Critical couplings of the well e^(−r) − r e^(−3r), from Birman–Schwinger traces

In the continuum in three dimensions, H = −∇² − g v(r) (ħ = 1, mass ½), with v(r) = e^(−r) − r e^(−3r). Bound states with ℓ = 0 appear at couplings g₁ < g₂ < …. Bound the first two from the sums Tₙ = Σⱼ gⱼ⁻ⁿ, then repeat for v multiplied by e^(−r) and for v multiplied by r.

Bounds are rounded outwards (lower ones down, upper ones up). Percentages come from the printed numbers.

At zero energy the reduced radial function obeys f″ = −g v f. Starting from f(∞) = 1, it is regular when the Jost function D(g) = f(0) vanishes. In f = Σ(−g)ⁿfₙ, with f₀ = 1, each fₙ₊₁ is v fₙ integrated twice from infinity. With D = Σ(−g)ⁿdₙ:

v f₀ = e^(−r) − r e^(−3r)
f₁ = e^(−r) − (2/27 + r/9)e^(−3r)
d₁ = 1 − 2/27 = 25/27 ≈ 0.9259259
v f₁ = e^(−2r) − (2/27 + 10r/9)e^(−4r) + (2r/27 + r²/9)e^(−6r)
f₂ = e^(−2r)/4 − (17/432 + 5r/72)e^(−4r) + (7/5832 + r/243 + r²/324)e^(−6r)
d₂ = 1/4 − 17/432 + 7/5832 = 2471/11664 ≈ 0.2118484
v f₂ = e^(−3r)/4 − (17/432 + 23r/72)e^(−5r) + (7/5832 + 169r/3888 + 47r²/648)e^(−7r) − (7r/5832 + r²/243 + r³/324)e^(−9r)
f₃ = e^(−3r)/36 − (361/54000 + 23r/1800)e^(−5r) + (3215/7001316 + 2311r/1333584 + 47r²/31752)e^(−7r) − (53/6377292 + 65r/1417176 + r²/13122 + r³/26244)e^(−9r)
d₃ = 1/36 − 361/54000 + 3215/7001316 − 53/6377292 ≈ 0.02154348
d₄ ≈ 0.001233330, d₅ ≈ 0.00004521852

Decimals are shown rounded, and later steps use unrounded values. D is the determinant Π(1 − g/gⱼ) of a positive kernel, so T₁ = d₁, T₂ = d₁T₁ − 2d₂, and so on by Newton's identities:

T₂ = 625/729 − 2471/5832 = 281/648 ≈ 0.4336420
T₃ = 7025/17496 − 61775/314928 + 164935579211/2551979682000 ≈ 0.2699948
T₄ ≈ 0.2499952 − 0.09186637 + 0.01994767 − 0.004933319 ≈ 0.1731432
T₅ ≈ 0.1115461

Positivity means Tₙ^(−1/n) < g₁ < Tₙ₋₁/Tₙ. By Bonferroni's inequalities, the first zero of D cut off at order n is a lower bound for odd n and an upper one for even n. A validated node count gives 1.5507002 < g₁ < 1.5507003, and brackets give each printed bound's relative error, from the middle of that interval.

n | Tₙ^(−1/n) | Tₙ₋₁/Tₙ | zero at order n
1 | 1.08 (30%) | none | 1.08 (30%)
2 | 1.518 (2.1%) | 2.14 (38%) | 1.95 (26%)
3 | 1.5472 (0.23%) | 1.607 (3.6%) | 1.534 (1.1%)
4 | 1.55023 (0.030%) | 1.5594 (0.56%) | 1.55167 (0.063%)
5 | 1.550633 (0.0043%) | 1.5523 (0.10%) | 1.550662 (0.0025%)

Four traces also define a 2×2 Ritz problem, (T₁ − gT₂)(T₃ − gT₄) = (T₂ − gT₃)², or g² − 19.78844g + 28.35304 = 0. Its roots G₁ ≈ 1.555002 and G₂ ≈ 18.233 give g₁ ≤ 1.5551, 2.0 times closer than T₃/T₄, and g₂ ≤ 18.24. Taking G₂⁻⁴ ≈ 9.05×10⁻⁶ out of T₄ raises that trace's bound from 1.550238 to g₁ ≥ 1.550259, which removes 4.5% of its error. Taking G₁⁻² ≈ 0.41356 out of T₂ gives g₂ ≥ 7.05, which is 16% below the node count's g₂ ≈ 8.4119.

For v multiplied by e^(−r):
v f₀ = e^(−2r) − r e^(−4r)
f₁ = e^(−2r)/4 − (1/32 + r/16)e^(−4r)
d₁ = 1/4 − 1/32 = 7/32 = 0.21875
v f₁ = e^(−4r)/4 − (1/32 + 5r/16)e^(−6r) + (r/32 + r²/16)e^(−8r)
f₂ = e^(−4r)/64 − (13/3456 + 5r/576)e^(−6r) + (7/32768 + r/1024 + r²/1024)e^(−8r)
d₂ = 1/64 − 13/3456 + 7/32768 = 10685/884736 ≈ 0.01207705
d₃ ≈ 0.0002970924, d₄ ≈ 4.115227×10⁻⁶
T₂ = 49/1024 − 10685/442368 = 10483/442368 ≈ 0.02369746
T₃ = 73381/14155776 − 74795/28311552 + 15770899/17694720000 ≈ 0.003433243
T₄ ≈ 0.00075102191 − 0.00028619544 + 0.00006498896 − 0.00001646091 ≈ 0.0005133545
Then g² − 81.83503g + 501.1392 = 0, so 6.6435 ≤ g₁ ≤ 6.667 and, from T₂, 28.8 ≤ g₂ ≤ 75.2.

For v multiplied by r:
v f₀ = r e^(−r) − r²e^(−3r)
f₁ = (2 + r)e^(−r) − (2/27 + 4r/27 + r²/9)e^(−3r)
d₁ = 2 − 2/27 = 52/27 ≈ 1.925926
v f₁ = (2r + r²)e^(−2r) − (2r/27 + 58r²/27 + 10r³/9)e^(−4r) + (2r²/27 + 4r³/27 + r⁴/9)e^(−6r)
f₂ = (7/8 + r + r²/4)e^(−2r) − (17/216 + 125r/576 + 103r²/432 + 5r³/72)e^(−4r) + (19/17496 + 7r/1458 + r²/108 + 2r³/243 + r⁴/324)e^(−6r)
d₂ = 7/8 − 17/216 + 19/17496 = 13951/17496 ≈ 0.7973823
d₃ ≈ 0.1407197, d₄ ≈ 0.01370548
T₂ = 2704/729 − 13951/8748 = 18497/8748 ≈ 2.114426
T₃ ≈ 4.072228 − 1.535699 + 0.4221591 ≈ 2.958688
T₄ ≈ 5.698214 − 1.686006 + 0.2710157 − 0.05482191 ≈ 4.228402
Then g² − 10.10479g + 6.570447 = 0, so 0.697363 ≤ g₁ ≤ 0.6986 and, from T₂, 3.92 ≤ g₂ ≤ 9.41.

In these two cases node counts give g₁ ≈ 6.6458 and 0.697455, and g₂ ≈ 34.477 and 4.5706, so g₂/g₁ goes from 5.42 to 5.19 and 6.55. Bargmann's 1/T₁ now falls short of g₁ by 31% and 26%, and T₂^(−1/2) by 2.3% and 1.4%.